A Delsarte–Yudin test of orthogonal simplices with 2, 2 and 2 vertices as a ground state of exp(−4r²) on S²

N = 6 classical particles lie on the unit sphere in ℝ³, and r is the chord between two. The energy E sums exp(−4r²) over all 15 pairs, and E₀ is its minimum. The candidate is the vertices of regular simplices of 2, 2 and 2 points, centred at 0 in mutually orthogonal subspaces.

Bounds are rounded outwards (lower ones down, upper ones up).

The simplices contain 3 pairs with inner product −1, and the other 12 pairs are orthogonal.

With t = x·y = 1 − r²/2, a pair has f(t) = exp(8t − 8). The zonal polynomials of S² are P₁ = t, P₂ = (3t² − 1)/2, P₃ = (5t³ − 3t)/2, P₄ = (35t⁴ − 30t² + 3)/8, … Decimals are calculated from unrounded values, and then rounded.
t | partners n | f | P₂ | P₃ | P₄
−1 | 1 | 1.1253517×10⁻⁷ | 1 | −1 | 1
0 | 4 | 0.00033546263 | −1/2 | 0 | 3/8
So E/N = ½ Σ n f = 0.0006709815. The candidate's structure factors S_k = 1 + Σ n P_k are S₁ = 0, S₂ = 0, S₃ = 0, S₄ = 7/2, so it's a 3-design. Any configuration's S_k are sums of squares, and for h = Σ c_k P_k,
2E/N = 6c₀ − h(1) + Σ n (f − h) + Σ_(k≥1) c_k S_k.
A bound needs h ≤ f and c₁, c₂, … ≥ 0.

Equality needs h to touch f at each of the candidate's values of t, tangentially except at −1. That takes degree 2, which the design's strength covers. The divided differences of f at −1, 0, 0 are
order 0: 1.1253517×10⁻⁷, 0.00033546263, 0.00033546263
order 1: 0.00033535009, 0.002683701
order 2: 0.0023483509
Newton's products expand as
t + 1 = 1 + P₁
(t + 1)t = 1/3 + P₁ + (2/3) P₂
So h = 0.0011182463 + 0.002683701 P₁ + 0.0015655673 P₂. The slack f − h = (t + 1)t² f⁽³⁾(ξ)/6 is nonnegative, like every derivative of f.

Hence E₀/N ≥ (6c₀ − h(1))/2 ≈ (6 × 0.0011182463 − 0.0053675146)/2. Both slack sums vanish exactly on the candidate, so it is a ground state, and 0.000670981 ≤ E₀/N ≤ 0.000670982.

Lower degrees give 0.00016 (degree 1, contacts at −0.2).